Ground-state bootstrap of coupled anharmonic modes

On the whole of ℝ³, with ħ = 1, H = ½(p_x² + p_y² + p_z²) + V and
  V = −0.5x² + 0.1x⁴ − 0.5y² + y⁴ − 0.5z² + 0.5z⁴ − 0.5xy + 0.5xyz.
Bound the ground energy E₀ on both sides.

Bounds, including derived ones, are rounded outwards (lower ones down, upper ones up). Widths and growth factors come from the printed numbers.

The ground state is invariant under (x, y) → (−x, −y). The partial derivatives of V are
  V_x = 0.4x³ + 0.5yz − x − 0.5y
  V_y = 4y³ + 0.5xz − 0.5x − y
  V_z = 2z³ + 0.5xy − z
Stationarity, ⟨[H, O]⟩ = 0, gives
  O = xp_x: ⟨p_x²⟩ = 0.4⟨x⁴⟩ + 0.5⟨xyz⟩ − ⟨x²⟩ − 0.5⟨xy⟩
  O = yp_y: ⟨p_y²⟩ = 4⟨y⁴⟩ + 0.5⟨xyz⟩ − 0.5⟨xy⟩ − ⟨y²⟩
  O = zp_z: ⟨p_z²⟩ = 2⟨z⁴⟩ + 0.5⟨xyz⟩ − ⟨z²⟩
  O = p_z: 2⟨z³⟩ + 0.5⟨xy⟩ − ⟨z⟩ = 0
  O = xp_y − yp_x: −0.4⟨x³y⟩ + 4⟨xy³⟩ + 0.5⟨x²z⟩ − 0.5⟨y²z⟩ − 0.5⟨x²⟩ + 0.5⟨y²⟩ = 0
So E₀ = ⟨ε⟩, with ε = 0.3x⁴ + 3y⁴ + 1.5z⁴ + 1.25xyz − x² − xy − y² − z².

Every state has ⟨O†O⟩ ≥ 0, and the ground state also has ⟨O†[H, O]⟩ ≥ 0, as O cannot lower its energy. For O = ∂_x + W, with a polynomial W, these are ⟨P⟩ ≥ 0 and ⟨N⟩ ≥ 0, where
  P = xV_x + W² − W_x, N = ½V_xx − 2WV_x + 0.5|∇W|², and likewise in the other variables.

From below:
  O = ∂_x + 0.3x − 0.3y − 0.1xz + 0.2yz: P₁ = 0.4x⁴ + 0.01x²z² − 0.04xyz² + 0.04y²z² − 0.06x²z + 0.68xyz − 0.12y²z − 0.91x² − 0.68xy + 0.09y² + 0.1z − 0.3
  O = ∂_y − 0.3x + 1.2y + 0.2xz − 0.3yz: P₂ = 0.04x²z² − 0.12xyz² + 4y⁴ + 0.09y²z² − 0.12x²z + 1.16xyz − 0.72y²z + 0.09x² − 1.22xy + 0.44y² + 0.3z − 1.2
  O = ∂_z − 0.5 + 0.6z + 0.1x² + 0.1xy + 0.7y² − 0.4z²: P₃ = 0.01x⁴ + 0.02x³y + 0.15x²y² − 0.08x²z² + 0.14xy³ − 0.08xyz² + 0.49y⁴ − 0.56y²z² + 2.16z⁴ + 0.12x²z + 0.62xyz + 0.84y²z − 0.48z³ − 0.1x² − 0.1xy − 0.7y² − 0.24z² + 0.2z − 0.35
  ε − 0.5P₁ − 0.5P₂ − 0.5P₃ = 0.095x⁴ − 0.01x³y − 0.075x²y² + 0.015x²z² − 0.07xy³ + 0.12xyz² + 0.755y⁴ + 0.215y²z² + 0.42z⁴ + 0.03x²z + 0.02xyz + 0.24z³ − 0.54x² − 0.915y² − 0.88z² − 0.3z + 0.925
This equals −0.7 + vᵀGv, where the positive pivots of G's Gaussian elimination show that it is a sum of squares:
  v = (z², y², xy, x², z, 1), G = [0.42, 0.1075, 0.06, 0.0075, 0.12, −0.465; 0.1075, 0.755, −0.035, −0.0523, 0, −0.4575; 0.06, −0.035, 0.0296, −0.005, 0.01, 0; 0.0075, −0.0523, −0.005, 0.095, 0.015, −0.27; 0.12, 0, 0.01, 0.015, 0.05, −0.15; −0.465, −0.4575, 0, −0.27, −0.15, 1.625], pivots ≈ 0.42, 0.73, 0.018, 0.085, 0.0092, 0.031
Hence E₀ ≥ −0.7.

From above:
  O = ∂_x + x − 0.1y: N₄ = −0.8x⁴ + 0.08x³y − xyz + 0.1y²z + 2.6x² + 0.8xy − 0.1y² + 0.005
  O = ∂_y − 0.1x + 2.6y: N₅ = 0.8xy³ − 20.8y⁴ + 0.1x²z − 2.6xyz − 0.1x² + 2.4xy + 11.2y² + 2.885
  O = ∂_z + 2.4z: N₆ = −9.6z⁴ − 2.4xyz + 7.8z² + 2.38
  −ε − 0.39N₄ − 0.18N₅ − 0.17N₆ + 0.03V_z = 0.012x⁴ − 0.0312x³y − 0.144xy³ + 0.744y⁴ + 0.132z⁴ − 0.018x²z + 0.016xyz − 0.039y²z + 0.06z³ + 0.004x² + 0.271xy − 0.977y² − 0.326z² − 0.03z − 0.92585
This equals −1.6 + vᵀGv:
  v = (z², y², xy, x², z, 1), G = [0.132, 0, 0, 0, 0.03, −0.18; 0, 0.744, −0.072, −0.042, −0.0195, −0.4885; 0, −0.072, 0.084, −0.0156, 0.008, 0.1355; 0, −0.042, −0.0156, 0.012, −0.009, 0.002; 0.03, −0.0195, 0.008, −0.009, 0.034, −0.015; −0.18, −0.4885, 0.1355, 0.002, −0.015, 0.67415], pivots ≈ 0.13, 0.74, 0.077, 0.0046, 0.010, 0.0049
Hence E₀ ≤ 1.6.

Give weight 1 to x, y and z and weight 2 to each momentum. Both conditions, for all O up to a total weight, and stationarity, for products of two such O, form a semidefinite program in the moments. Its least and greatest ⟨H⟩ bound E₀, and its duals are checked exactly. The width between the bounds is relative to the zero-point energy, E₀ − min V ≈ 2.55.

constraints | free moments | lower | upper | width | seconds
⟨V⟩ with position moments only | 18 | −1.9642 | none | — | 0.02
weight 2, without ⟨O†[H, O]⟩ ≥ 0 | 16 | −0.57 | none | — | 0.03
weight 2 (13 operators) | 24 | −0.57 | 1.47 | 0.80 | 0.04
weight 3 (32 operators) | 68 | 0.523 | 0.88 | 0.14 | 0.3
weight 4 (71 operators) | 135 | 0.5836 | 0.662 | 0.031 | 4
weight 5 (140 operators) | 274 | 0.585143 | 0.5948 | 0.0038 | 70

Trial states give E₀ ≤ 0.69 (Hartree product) and E₀ ≤ 0.585185 (24 oscillator states a variable). The bootstrap's upper bound passes the first at weight 4.

With constraints left out at weight 3, each bound's distance from the opposite end of the best interval, [0.585143, 0.585185], grows by the factor in brackets:

restriction | lower | upper
no O above weight 2 mixes variables | 0.509 (×1.2) | 0.93 (×1.2)
⟨O†O⟩ only without momenta | −1.71 (×37) | 1.40 (×2.8)
⟨O†[H, O]⟩ ≥ 0 only to weight 2, stationarity kept | −0.57 (×19) | 1.47 (×3.0)
⟨O†O⟩ only to weight 2 | −0.57 (×19) | 1.41 (×2.8)
no O of weight 3 acts on y | 0.15 (×7.0) | 1.24 (×2.2)

The same constraints bound other means. The further columns are uncertified.

mean of | certified at weight 3 | a loose optimum at weight 2, without ⟨O†[H, O]⟩ ≥ 0 | Hartree product state
z | [−0.34, 0.03] | −0.13 | −0.030
x² | [1.0, 2.6] | 3.09 | 1.57
y² | [0.32, 0.50] | 0.68 | 0.34
z² | [0.41, 0.61] | 0.79 | 0.45
xy | [0.09, 0.68] | 0.75 | 0.072
y²z² | [0.14, 0.32] | 0.53 | 0.15
x²z² | [0.4, 1.7] | 2.43 | 0.71
x⁴ | [3.5, 9.5] | 9.54 | 4.85
p_x² | [0.24, 0.70] | 0.13 | 0.33

O = x + 0.11y − 0.02xz − 0.04yz − 0.08x³ has zero mean, ⟨O[H, O]⟩ ≤ 0.3498 and ⟨O²⟩ ≥ 0.6286, so E₁ − E₀ ≤ 0.557 (diagonalization gives 0.207). The variance of y is at least 0.32, so the dipole sum rule makes its polarizability at least 4 × 0.32² ≥ 0.409. The harmonic approximation min V + ½Σω, with min V ≈ −1.964 and ω ≈ 1.71, 2.16, 2.96, gives 1.451, which is provably too high.